Casimir bounds for Ni₈Fe₆ as a polyhedron of 4 triangles, 2 quadrilaterals and 4 hexagons

Sites 1, 2, 3, 4, 11, 12, 13, 14 are Ni²⁺ (s = 1); sites 5…10 are Fe³⁺ (s = 5/2). H = Σ J Sᵢ·Sⱼ over 22 bonds (model values, cm⁻¹):
J = 60 on 5–6, 5–8, 6–7, 7–8, 7–10, 8–9, 9–10
J = 40 on 2–9, 4–5, 6–13, 10–11
J = 10 on 1–2, 1–3, 1–4, 2–3, 3–4, 3–12, 11–12, 11–14, 12–13, 12–14, 13–14
Bound E₀, the lowest of its 3.1×10⁸ energies, by splitting H into solvable pieces.

Bounds, including those in the coupled state's steps, are rounded outwards (lower ones down, upper ones up). Gaps, the slack and its shares come from the printed numbers.

If H is a sum of pieces, E₀ is at least the sum of their lowest eigenvalues. S(A) sums the spins on the sites A, so S(A)² = Σ s(s+1) + 2Σ Sᵢ·Sⱼ. Two such spins of sizes a and b, coupled to c (written a ⊗ b → c), have S(A)·S(B) = [c(c+1) − a(a+1) − b(b+1)]/2. Images are under the 4 symmetries generated by (2 4)(5 9)(6 10)(11 13) and (1 14)(2 11)(3 12)(4 13)(5 6)(7 8)(9 10).

Minimizing each bond, E₀ ≥ −11×10×1×(1 + 1) − 4×40×1×(5/2 + 1) − 7×60×(5/2)×(5/2 + 1) = −4455. That would need S₇·S(6,8,10) = −3×8.75 = −26.25, below its minimum −21.25.

A star is a site with some of its neighbours. A linear program shares the couplings among stars:
  5 S₃·S(1,2,4,12) ≥ −5×1×(4 + 1) = −25; likewise S₁₂·S(3,11,13,14)
  5 S₃·S(1,2,4) ≥ −5×1×(3 + 1) = −20; likewise S₁₂·S(11,13,14)
  30 S₅·S(4,6,8) ≥ −30×(5/2)×(6 + 1) = −525; likewise S₆·S(5,7,13), S₉·S(2,8,10) and S₁₀·S(7,9,11)
  30 S₇·S(6,8,10) ≥ −30×(5/2)×(15/2 + 1) = −637.5; likewise S₈·S(5,7,9)
  10 S₂·S(1,9) ≥ −10×1×(7/2 + 1) = −45; likewise S₄·S(1,5), S₁₁·S(10,14) and S₁₃·S(6,14)
Pairs in several pieces get their full J: 2×5 = 10 on 1–3, 2–3, 3–12; 30 + 10 = 40 on 2–9; 2×30 = 60 on 5–6, 5–8, 7–8 (and pairs equivalent by symmetry). So E₀ ≥ −2×25 − 2×20 − 4×525 − 2×637.5 − 4×45 = −3645. No weights do better: ⟨Sᵢ·Sⱼ⟩ = −1 on 1–2, 1–4, 2–3, 3–4, 3–12, 11–12, 11–14, 12–13, 13–14; −2 on 1–3, 12–14; −3.5 on 2–9, 4–5, 6–13, 10–11; −6.5 on 5–6, 9–10; −7.5 on 5–8, 6–7, 7–10, 8–9; −6.25 on 7–8 obeys all such inequalities at this energy. But it makes S(1,2,3)² = 6 + 2×(−2×1 − 2) = −2, below its minimum 0.

Adding triangles:
  30 S₅·S(4,6,8) ≥ −30×(5/2)×(6 + 1) = −525; likewise S₆·S(5,7,13), S₉·S(2,8,10) and S₁₀·S(7,9,11)
  30 S₇·S(6,8,10) ≥ −30×(5/2)×(15/2 + 1) = −637.5; likewise S₈·S(5,7,9)
  2.5 S(1,2,3)² ≥ 0; likewise S(1,3,4)², S(11,12,14)² and S(12,13,14)²
  5 S₂·S(1,9) ≥ −5×1×(7/2 + 1) = −22.5; likewise S₄·S(1,5), S₁₁·S(10,14) and S₁₃·S(6,14)
  5 S₂·S(3,9) ≥ −5×1×(7/2 + 1) = −22.5; likewise S₄·S(3,5), S₁₁·S(10,12) and S₁₃·S(6,12)
  10 S₃·S₁₂ ≥ −10×1×(1 + 1) = −20
Pairs in several pieces get their full J: 2×5 = 10 on 1–2, 1–3, 2–3; 30 + 2×5 = 40 on 2–9; 2×30 = 60 on 5–6, 5–8, 7–8 (and pairs equivalent by symmetry). Subtract the squares' s(s+1) terms, 30×2 = 60. So E₀ ≥ −4×525 − 2×637.5 − 4×22.5 − 4×22.5 − 20 − 60 = −3635. Bicliques such as S(1,3)·S(2,4) gain nothing.

S(A)², S(B)² and S(A)·S(B) commute, so mixed pieces are solvable too, bonded or not:
  1.6 S(1,2,3,4)² ≥ 0; likewise S(11,12,13,14)²
  −1.8 S(1,3)·S(2,9) + 0.8 S(1,3)² + 0.7 S(2,9)² is least at 1 ⊗ 3/2 → 5/2: −1.8×1.5 + 0.8×2 + 0.7×3.75 = 1.525 [4 images]
  8.6 S₂·S(1,3,9) + 0.9 S(1,3,9)² is least at 1 ⊗ 9/2 → 7/2: 8.6×(−5.5) + 0.9×24.75 = −25.025 [4 images]
  30 S₅·S(4,6,8) ≥ −30×(5/2)×(6 + 1) = −525; likewise S₆·S(5,7,13), S₉·S(2,8,10) and S₁₀·S(7,9,11)
  30 S₇·S(6,8,10) ≥ −30×(5/2)×(15/2 + 1) = −637.5; likewise S₈·S(5,7,9)
  −3.2 S₂·S₄ ≥ −3.2×1×1 = −3.2; likewise S₁₁·S₁₃
  10 S₃·S₁₂ ≥ −10×1×(1 + 1) = −20
Pairs in several pieces get their full J: 8.6 + 3.2 − 1.8 = 10 on 1–2, 2–3; 3.2 + 2×1.8 + 2×1.6 = 10 on 1–3; 1.8 − 1.8 = 0 on 1–5, 3–5; 3.2 − 3.2 = 0 on 2–4; 30 + 8.6 + 1.4 = 40 on 2–9; 2×30 = 60 on 5–6, 5–8, 7–8 (and pairs equivalent by symmetry). Subtract the squares' s(s+1) terms, 29.2×2 + 6.4×8.75 = 114.4. So E₀ ≥ 4×1.525 − 4×25.025 − 4×525 − 2×637.5 − 2×3.2 − 20 − 114.4 = −3609.8.

Any state's mean energy bounds E₀ from above. A collinear state with 2, 4, 6, 8, 10, 12, 14 down frustrates 1–3, 12–14 and gives −7×375 − 4×100 − 9×10 + 2×10 = −3095. In a coupled state Sᵢ acts as gᵢS(A) (projection theorem), with g = 1 at first. Joining A to B adds the energy K times the product S(A)·S(B), where K = Σ J gᵢgⱼ over the bonds between them:
  Align S(2,4,6,8) to 7: g = 1/7 for s = 1 and 5/14 for s = 5/2.
  Align S(3,14) to 2: g = 1/2.
  Align S(7,9,11,13) to 7: g = 1/7 for s = 1 and 5/14 for s = 5/2.
  S₁ with S(3,14), 1 ⊗ 2 → 1: product (2 − 2 − 6)/2 = −3, K = 10×(1/2) = 5, energy −15; g scales by (2 − 3)/2 = −1/2 and 3/2.
  S(1,3,14) with S₁₂, 1 ⊗ 1 → 0: product (0 − 2 − 2)/2 = −2, K = 2×10×(3/4) = 15, energy −30.
  S(2,4,6,8) with S₅, 7 ⊗ 5/2 → 9/2: product (24.75 − 56 − 8.75)/2 = −20, K = 40×(1/7) + 2×60×(5/14) = 340/7, energy −6800/7; g scales by (56 − 20)/24.75 = 16/11 and −5/11.
  S(2,4,5,6,8) with S₁₀, 9/2 ⊗ 5/2 → 7: product (56 − 24.75 − 8.75)/2 = 11.25, K = 0, energy 0; g scales by (24.75 + 11.25)/56 = 9/14 and 5/14.
  S(2,4,5,6,8,10) with S(7,9,11,13), 7 ⊗ 7 → 0: product (0 − 56 − 56)/2 = −56, K = 40×(72/539)×(5/14) + 3×60×(180/539)×(5/14) + 40×(1/7)×(180/539) + 2×60×(5/14)×(5/14) + 40×(1/7)×(5/14) > 42.6318, energy < −2387.38.
So E₀ ≤ −15 − 30 − 6800/7 − 2387.38 < −3403.8, with S = 0.

method | certified E₀ | relative gap to −3495.2
22 bonds | ≥ −4455.0 | 27%
+ 70 stars | ≥ −3645.0 | 4.3%
+ 4 triangles | ≥ −3635.0 | 4.0%
+ 4 bicliques | ≥ −3635.0 | 4.0%
19 pieces as above | ≥ −3609.8 | 3.3%
best mixed pieces found on pairs, ≤ 6 connected sites, stars or bicliques (0.3 s) | ≥ −3602.5 | 3.1%
SDP, ⟨O†O⟩ ≥ 0 for O linear in the spins (31 moments, <0.1 s) | ≥ −4484.4 | 28%
SDP, O quadratic (1169 moments, 2 s) | ≥ −3505.7 | 0.30%
collinear | ≤ −3095.0 | 11%
coupled | ≤ −3403.8 | 2.6%
matrix-product state (80 multiplets kept, S = 0, 5 s) | ≤ −3495.2 | 0

Uncertified ⟨Sᵢ·Sⱼ⟩, averaged over images, in the matrix-product state (coupled state in brackets): −1.04 (0.00) on 1–2, 0.33 (−1.50) on 1–3, −0.86 (0.00) on 2–3, −2.89 (−2.76) on 2–9, −1.68 (−1.50) on 3–12, −7.19 (−7.14) on 5–6, −6.97 (−6.91) on 5–8, −6.87 (−6.68) on 7–8. The last split's slack, −3495.2 + 3609.8 = 114.6, divides among its pieces by how far their means in that state (from unrounded correlations) exceed their minima:
piece | mean | minimum | share with images
30 S₅·S(4,6,8) | −511.3 | −525 | 48%
30 S₇·S(6,8,10) | −624.2 | −637.5 | 23%
−1.8 S(1,3)·S(2,9) + 0.8 S(1,3)² + 0.7 S(2,9)² | 4.2 | 1.525 | 9%
1.6 S(1,2,3,4)² | 4.7 | 0 | 8%
8.6 S₂·S(1,3,9) + 0.9 S(1,3,9)² | −22.7 | −25.025 | 8%
10 S₃·S₁₂ | −16.8 | −20 | 3%
−3.2 S₂·S₄ | −3.03 | −3.2 | <0.5%
Rounding makes the shares total 99%.